C–D stretches of ethanethiol, deuterated, with 2 quanta

In ethanethiol (SMILES CCS), with the dihedral C–C–S–H near 65°, take 3 C–D bonds that share their C atom (with D in place of H), namely those of the CD₃ group, and no other motion. With Δrᵢ a bond's extension and Morse parameters a = (1.93, 1.94, 1.94) Å⁻¹, let xᵢ = aᵢΔrᵢ ∈ ℝ, pᵢ = −i∂/∂xᵢ and yᵢ = 1 − exp(−xᵢ). Masses, angles and B3LYP/def2-SVP force constants, rounded, give in cm⁻¹

H = 36.4p₁² + 36.8(p₂² + p₃²) − 3.2(p₁p₂ + p₂p₃) − 3.32p₁p₃ + 35900y₁² + 35100y₂² + 34800y₃² + 330y₁y₂ + 290y₁y₃ + 340y₂y₃.

With eigenvalues E₀ ≤ E₁ ≤ … counted by multiplicity, enclose the cluster E₄ to E₉, in which the bonds share 2 quanta. All claims are about this model, not about experiment.

Bounds, including derived ones and the highest Ritz value, are rounded outwards (lower ones down, upper ones up), and the fraction paid for each cross term is rounded up. Percentages come from the printed numbers.

Uncoupled, the Morse levels are 2286.272(v + ½) − 36.4(v + ½)² for bond 1, 2273.042(v + ½) − 36.8(v + ½)² for bond 2 and 2263.307(v + ½) − 36.8(v + ½)² for bond 3. In products of those states the cluster's diagonal energies are 7738.8 for |200⟩; 7798.0 for |110⟩; 7788.2 for |101⟩; 7710.0 for |020⟩; 7774.2 for |011⟩; 7690.5 for |002⟩. Moving one quantum gives elements such as ⟨200|H|110⟩ = −58.4, ⟨200|H|101⟩ = −61.6, ⟨110|H|101⟩ = −41.7, ⟨110|H|011⟩ = −44.7 and ⟨101|H|011⟩ = −42.4; for harmonic bonds 1 and 2 with a single quantum it would be −1.6·31.14 + 165/31.14 = −44.5, where 31.14 is the geometric mean of √(35900/36.4) and √(35100/36.8). The eigenvalues of this block are the usual local-mode estimate, and are not bounds.

To count levels, pay for each cross term out of its two squares (2|ab| ≤ a² + b²). That leaves (0.91, 0.912, 0.91) of the pᵢ² terms and 0.99 of the yᵢ² terms, so H is at least a sum of Morse oscillators with levels 2170.032(v + ½) − 33.124(v + ½)² for bond 1, 2159.844(v + ½) − 33.5616(v + ½)² for bond 2 and 2148.235(v + ½) − 33.488(v + ½)² for bond 3. It gives E₄ ≥ 7309.5, which is 268 too low. But it has just 10 states with at most 2 quanta, and the lowest of the others, |003⟩, proves E₁₀ ≥ 9256.8.

That is 1396 above the highest Ritz value in those 10 products, 7860.38, so Temple's inequality, with that Ritz vector's variance, gives E₉ ≥ 7849.72. For the other levels it would divide by spacings inside the cluster. Lehmann's method needs only the outer gap: if (H − λ)(H − 9256.8) is negative on a j-dimensional space, then E_(10−j) > λ. The table gives the distance between Lehmann's and Ritz's bounds before rounding (but with their floating-point margins), for three levels and for the widest in the cluster, which is also given relative to the cluster's spread of 279.

quanta in the basis | functions | E₀ | E₄ | E₉ | widest | widest/spread | time
≤ 2 | 10 | 0.10 | 21 | 11 | 21 | 7.5% | 40 ms
≤ 4 | 35 | 0.00075 | 2.4 | 0.99 | 2.4 | 0.86% | 60 ms
≤ 6 | 84 | 8.6×10⁻⁶ | 0.023 | 0.014 | 0.023 | 0.0082% | 100 ms
≤ 8 | 165 | 3.5×10⁻⁷ | 0.00042 | 0.00024 | 0.00042 | 0.00015% | 400 ms

The best enclosures are 3382.03419 ≤ E₀ ≤ 3382.03420 and the following. The last column is the Ritz state's weight on products with all quanta in one bond, uncertified.

level | enclosure | block's eigenvalue | which is | weight
E₄ | [7577.73861, 7577.73905] | 7585.22 | too high | 0.49
E₅ | [7673.30078, 7673.30111] | 7678.63 | too high | 0.86
E₆ | [7695.74638, 7695.74671] | 7701.18 | too high | 0.81
E₇ | [7815.96647, 7815.96677] | 7819.29 | too high | 0.46
E₈ | [7851.89340, 7851.89365] | 7855.24 | too high | 0.20
E₉ | [7856.93244, 7856.93269] | 7860.29 | too high | 0.18

The same calculation encloses the lower clusters. The lowest 3 levels of a cluster span [139.67, 139.68] with 1 quantum and [118.00, 118.01] with 2. So for these C–D bonds the span provably shrinks from 1 to 2 quanta.

Gaps and ratios use the printed bounds unless stated. Intermediate decimals and uncertified values are each rounded from full precision.